A Delsarte–Yudin test of an eigenspace embedding of the M23 graph as a ground state of 1/(r² + 1)² on S²¹

N = 253 classical particles lie on the unit sphere in ℝ²², and r is the chord between two. The energy E sums 1/(r² + 1)² over all 31878 pairs, and E₀ is its minimum. The candidate is the vertices of the M23 graph, which is distance-regular with intersection array {112, 75; 1, 60}, projected on the eigenspace −26 of its adjacency matrix and normalized.

Bounds are rounded outwards (lower ones down, upper ones up). Unlike other decimals, differences from a bound (also as percentages) use its printed value.

A vertex has 112, 140 others at graph distances 1, 2. The eigenvalue equation for the inner products t_i at distance i reads 112t₁ = −26, 1 + 36t₁ + 75t₂ = −26t₁, so they are −13/56, 5/28. Their squares sum to 23/2 over all vertices, which confirms the dimension 253/(23/2) = 22.

With t = x·y = 1 − r²/2, a pair has f(t) = 1/(3 − 2t)². The zonal polynomials of S²¹ are P₁ = t, P₂ = (22t² − 1)/21, P₃ = (8t³ − t)/7, P₄ = (208t⁴ − 48t² + 1)/161, … Decimals are calculated from unrounded values, and then rounded.
t | partners n | f | P₂ | P₃ | P₄
−13/56 | 112 | 784/9409 | 97/10976 | 2899/153664 | −0.0061035
5/28 | 140 | 196/1369 | −39/2744 | −365/19208 | −533/268912
So E/N = ½ Σ n f = 14.68808. The candidate's structure factors S_k = 1 + Σ n P_k are S₁ = 0, S₂ = 0, S₃ = 621/1372, S₄ = 1495/38416, so it's a 2-design. Any configuration's S_k are sums of squares, and for h = Σ c_k P_k,
2E/N = 253c₀ − h(1) + Σ n (f − h) + Σ_(k≥1) c_k S_k.
A bound needs h ≤ f and c₁, c₂, … ≥ 0.

Interpolating f at its own −13/56, −13/56, 5/28, 5/28 gives Newton coefficients 784/9409, 87808/912673, 0.1205257, 0.1273198, and h = 0.1180607 + 0.1643885 P₁ + 0.1497708 P₂ + 0.1114048 P₃. It proves E₀/N ≥ 14.6628, and misses the candidate by (c₃S₃)/2 ≈ 0.025.

In an ideal 3-design, the 252 partners would have Σt = −1, Σt² = 21/2, Σt³ = −1. Gauss quadrature puts them at the roots of 460t² + 42t − 19, that is at −0.254, 0.1626, with weights 100.79, 151.21. Let h touch f nearby. The divided differences of f at −1/4, −1/4, 1/6, 1/6 are
order 0: 4/49, 4/49, 9/64, 9/64
order 1: 32/343, 111/784, 27/128
order 2: 159/1372, 261/1568
order 3: 333/2744
Newton's products expand as
t + 1/4 = 1/4 + P₁
(t + 1/4)² = 19/176 + (1/2) P₁ + (21/22) P₂
(t + 1/4)²(t − 1/6) = 5/1056 + (5/48) P₁ + (7/22) P₂ + (7/8) P₃
So h = 10365/87808 + (7195/43904) P₁ + (117/784) P₂ + (333/3136) P₃. The slack f − h = (9/5488)(t + 1/4)²(t − 1/6)²(139 − 74t)/(3/2 − t)² is nonnegative on [−1, 1). Hence E₀/N ≥ (253c₀ − h(1))/2 = (253 × 10365/87808 − 47183/87808)/2, and
14.6635 ≤ E₀/N ≤ 14.6881.

These bounds differ by 0.0246, which is 9.8% of the 0.250 saved over random positions. Of the slack, 1.0% comes from t = −13/56, 0.9% from t = 5/28 and 98.1% from S₃.

Lower degrees give 13.92 (degree 1, contacts at −0.004) and 14.34 (degree 2, contacts at −1, 0.038).